The monomer–dimer gas on the Shastry–Sutherland lattice with two types of bond

The infinite Shastry–Sutherland lattice has sites A, B, C and D in each cell (r₁,r₂). With a bare letter meaning cell 0, the bonds of type 1 are the translates of A–B, A–B(−1,0), A–C, A–C(0,−1), B–D, B–D(0,−1), C–D and C–D(−1,0); those of type 2 are the translates of A–D(−1,−1) and B–C. Dimers cover bonds, no two sharing a site, with activity 3z on type 1 and z on type 2, where z = 2. Bound the pressure p = lim (ln Z)/N per site.

Bounds are rounded outwards (lower ones down, upper ones up), and the gaps between them come from the printed numbers.

By Heilmann–Lieb the matching polynomial's roots are real, with squares x ≤ 4×12 = 48, as a path continues along bonds of total weight at most 12. So p is the mean of g(x) = ½ ln(1 + 2x), whose derivatives alternate in sign. By Godsil, ⟨xᵏ⟩ counts closed walks of length 2k on the tree of self-avoiding paths, each outward step weighted by its activity over z.

From any site, the paths of 1, 2, … steps weigh 13, 132, 1290, 12006, 111906, and the closed walks of 2, 4, … steps 13, 13² + 4×3×10 + 12 = 301, 13³ + 2×13×132 + 4×3×10² + 12² + 1290 = 8263, then 246037 and 7681693.
With four rings of 3 bonds per cell, of total weight 36, the mean first departs from that on the tree of all non-reversing paths at k = 3: 8317 − 6×36/4 = 8263.

For k = 0, 1, …, the moments mₖ = ⟨xᵏ⟩ begin 1, 13, 301, 8263, 246037, 7681693, 247390525, 8143222639. The means of (48 − x)xᵏ begin 35, 323, 6185, 150587, 4128083, 121330739.

A Gauss, Radau or Lobatto rule replaces the spectrum by a few weighted nodes with the same moments up to order K, fixing none, one or both ends of x's range as nodes. The others are the roots of a polynomial that is orthogonal under the weight which vanishes at those ends. The rule integrates a Hermite interpolant of g, whose remainder has one sign, so rules with a node at 0 give lower bounds and the others upper bounds.
K = 1: Lobatto gives (35/48) g(0) + (13/48) g(48), so p ≥ 0.619.
   Gauss gives g(13), so p ≤ 1.648.
K = 2: Radau gives (132/301) g(0) + (169/301) g(301/13), so p ≥ 1.082.
   Radau gives 0.9027 g(323/35) + (132/1357) g(48) ≈ 1.3397 + 0.2225, so p ≤ 1.563.
K = 3: Lobatto gives 0.3777 g(0) + 0.5847 g(6185/323) + 0.03760 g(48) ≈ 0 + 1.073 + 0.086, so p ≥ 1.159.
   Gauss, from the roots of 22x² − 725x + 2803, gives 0.6448 g(4.473) + 0.3552 g(28.48) ≈ 0.741 + 0.721, so p ≤ 1.462.
K = 4: Radau, from the roots of 2803x² − 118553x + 963328, gives 0.2760 g(0) + 0.475606 g(10.9721) + 0.24843 g(31.323) ≈ 0 + 0.74505 + 0.51591, so p ≥ 1.260.
   Radau, from the roots of 18691x² − 545465x + 1730896, gives 0.5872 g(3.623) + 0.39855 g(25.56) + 0.014283 g(48) ≈ 0.619 + 0.788 + 0.033, so p ≤ 1.440.
K = 5: Lobatto, from the roots of x² − 38.7073x + 274.978, gives 0.2505 g(0) + 0.4552 g(9.374) + 0.2889 g(29.33) + 0.005398 g(48) ≈ 0 + 0.6789 + 0.5906 + 0.0123, so p ≥ 1.281.
   Gauss, from the roots of 4923x³ − 255215x² + 3240673x − 5987783, gives 0.46068 g(2.2188) + 0.35511 g(16.600) + 0.1842 g(33.02) ≈ 0.3900 + 0.6272 + 0.3873, so p ≤ 1.405.

Gaps are relative to the last row's midpoint, p ≈ 1.36, and K = 9 is skipped.
K | p ≥ | p ≤ | gap/p
6 | 1.316 | 1.397 | 6.0%
7 | 1.323 | 1.381 | 4.3%
8 | 1.337 | 1.377 | 2.9%
10 | 1.347 | 1.368 | 1.5%
11 | 1.349 | 1.364 | 1.1%
These rules and 11 exact moments took 0.5 s. The Mayer series begins 13 − 301 + 33052/3 − 492074 ≈ −481345, with growing terms. At K = 8, knowing only x ≤ 96 gives p ≤ 1.380, and having no ceiling p ≤ 1.381, which multiply the gap by 1.1 and 1.1.

The covered share of the sites is ρ = ⟨zx/(1 + zx)⟩. Its derivatives in x alternate too, and the rules without the top node are Padé approximants. These are the first few.
ρ ≤ 13z/(1 + 13z) ≤ 0.9630
ρ ≥ 169z/(13 + 301z) ≥ 0.5495
ρ ≤ (286z + 2803z²)/(22 + 725z + 2803z²) ≤ 0.9291
ρ ≥ (36439z + 697486z²)/(2803 + 118553z + 963328z²) ≥ 0.6994
ρ ≤ (63999z + 1835972z² + 5987783z³)/(4923 + 255215z + 3240673z² + 5987783z³) ≤ 0.9022
K = 11 gives 0.817 ≤ ρ ≤ 0.859. The Bethe approximation, which ignores rings, gives p ≈ 1.3565, and that is not excluded by the bounds.